Rotating before bounding: a compass model on a pentagon

Each site has a spin ½ with Pauli matrices X, Y, Z, and a string is a product of these. Enclose the lowest eigenvalue E₀ of
  (a) H = 2Z₁Z₂ + 3X₁X₅ + 2Y₂Y₃ + 3X₃X₄ − 2Z₄Z₅
  (b) H = −2Z₁Z₂ − Y₁Y₅ − 2X₂X₃ − 2Z₃Z₄ − 2X₄X₅

Bounds, including intermediate ones, are rounded outwards (lower ones down, upper ones up). Percentages come from the rounded numbers as printed.

(a) A sum Σ aP of mutually anticommuting strings squares to Σ a², so it is at least −√(Σ a²). Splitting the terms into such groups,
  2Y₂Y₃ + 3X₃X₄ ≥ −√(4 + 9) = −√13
  3X₁X₅ − 2Z₄Z₅ ≥ −√(9 + 4) = −√13
  2Z₁Z₂ ≥ −2
and E₀ ≥ −2 − 2√13 ≥ −9.2112.

A unitary U = exp(iθG/2) keeps the spectrum but changes this bound, so G and θ can be chosen to improve it. A string P that anticommutes with G becomes U†PU = cP + i·sPG, where c = cos θ and s = sin θ. G = X₃Y₄Z₅ with c = 0.6, s = 0.8 sends
  3X₁X₅ → 1.8X₁X₅ + 2.4X₁X₃Y₄Y₅, 2Y₂Y₃ → 1.2Y₂Y₃ + 1.6Y₂Z₃Y₄Z₅, 3X₃X₄ → 1.8X₃X₄ − 2.4Z₄Z₅, −2Z₄Z₅ → −1.2Z₄Z₅ − 1.6X₃X₄
and gives H′ = 2Z₁Z₂ + 1.8X₁X₅ + 2.4X₁X₃Y₄Y₅ + 1.2Y₂Y₃ + 1.6Y₂Z₃Y₄Z₅ + 0.2X₃X₄ − 3.6Z₄Z₅.

Grouping again,
  2Z₁Z₂ + 1.2Y₂Y₃ + 2.4X₁X₃Y₄Y₅ ≥ −3.347
  0.2X₃X₄ ≥ −0.2
  1.8X₁X₅ − 3.6Z₄Z₅ + 1.6Y₂Z₃Y₄Z₅ ≥ −4.332
so E₀ ≥ −7.879.

For an upper bound, use the original H and take these blocks side by side (unnormalized, with Z = 1 on ↑):
  2|↑↓⟩ − |↓↑⟩ on sites 1 and 5, with ⟨Z₁⟩ = 3/5, ⟨Z₅⟩ = −3/5, ⟨X₁X₅⟩ = −4/5
  |↑↑↓⟩ − 2|↑↓↓⟩ − 2|↓↑↑⟩ + 5|↓↑↓⟩ − 3|↓↓↑⟩ + 3|↓↓↓⟩ on sites 2, 3 and 4, with ⟨Z₂⟩ = ⟨X₃X₄⟩ = −21/26, ⟨Z₄⟩ = ⟨Y₂Y₃⟩ = −1/2
A term's mean is the product of its parts' means in the blocks. This gives ⟨H⟩ = 2·(3/5)·(−21/26) + 3·(−4/5) + 2·(−1/2) + 3·(−21/26) − 2·(−1/2)·(−3/5) = −961/130 ≤ −7.3923.

Hence −7.879 ≤ E₀ ≤ −7.3923, a gap of 6.6% of the trial energy's depth below the spectrum's mean (at 0). Numerically (uncertified) E₀ ≈ −7.5633, so the lower bound has 65% of the slack.

(b) Grouping the terms,
  −2Z₁Z₂ − 2X₂X₃ ≥ −√(4 + 4) = −2√2
  −2Z₃Z₄ − 2X₄X₅ ≥ −√(4 + 4) = −2√2
  −Y₁Y₅ ≥ −1
and E₀ ≥ −1 − 4√2 ≥ −6.6569.

G = X₂Y₃Z₄ with c = 0.6, s = −0.8 sends
  −2Z₁Z₂ → −1.2Z₁Z₂ − 1.6Z₁Y₂Y₃Z₄, −2X₂X₃ → −1.2X₂X₃ − 1.6Z₃Z₄, −2Z₃Z₄ → −1.2Z₃Z₄ + 1.6X₂X₃, −2X₄X₅ → −1.2X₄X₅ + 1.6X₂Y₃Y₄X₅
and gives H′ = −1.2Z₁Z₂ − 1.6Z₁Y₂Y₃Z₄ − Y₁Y₅ + 0.4X₂X₃ − 2.8Z₃Z₄ − 1.2X₄X₅ + 1.6X₂Y₃Y₄X₅.
G = X₁Z₂Y₅ with c = 0.6, s = −0.8 sends
  −1.2Z₁Z₂ → −0.72Z₁Z₂ − 0.96Y₁Y₅, −Y₁Y₅ → −0.6Y₁Y₅ + 0.8Z₁Z₂, 0.4X₂X₃ → 0.24X₂X₃ − 0.32X₁Y₂X₃Y₅, −1.2X₄X₅ → −0.72X₄X₅ − 0.96X₁Z₂X₄Z₅
and gives H″ = 0.08Z₁Z₂ − 1.56Y₁Y₅ − 1.6Z₁Y₂Y₃Z₄ + 0.24X₂X₃ − 0.32X₁Y₂X₃Y₅ − 2.8Z₃Z₄ − 0.72X₄X₅ − 0.96X₁Z₂X₄Z₅ + 1.6X₂Y₃Y₄X₅.

Grouping again,
  0.08Z₁Z₂ + 0.24X₂X₃ ≥ −0.253
  −2.8Z₃Z₄ − 1.6Z₁Y₂Y₃Z₄ − 0.72X₄X₅ − 0.96X₁Z₂X₄Z₅ ≥ −3.441
  1.6X₂Y₃Y₄X₅ − 1.56Y₁Y₅ − 0.32X₁Y₂X₃Y₅ ≥ −2.258
so E₀ ≥ −5.952.

For an upper bound, use the original H and take these blocks side by side:
  6|↑↑⟩ − 6|↑↓⟩ − |↓↑⟩ − |↓↓⟩ on sites 1 and 5, with ⟨Z₁⟩ = 35/37, ⟨X₅⟩ = −35/37, ⟨Y₁Y₅⟩ = 12/37
  7|↑↑↑⟩ − 3|↑↑↓⟩ + 2|↓↓↑⟩ − 2|↓↓↓⟩ on sites 2, 3 and 4, with ⟨Z₂⟩ = 25/33, ⟨X₄⟩ = −25/33, ⟨X₂X₃⟩ = ⟨Z₃Z₄⟩ = 20/33
This gives ⟨H⟩ = −2·(35/37)·(25/33) − 12/37 − 2·(20/33) − 2·(20/33) − 2·(−25/33)·(−35/37) = −6856/1221 ≤ −5.6150.

Hence −5.952 ≤ E₀ ≤ −5.6150, a gap of 6.0% of the trial energy's depth below the spectrum's mean (at 0). Numerically E₀ ≈ −5.6539, so the lower bound has 88% of the slack.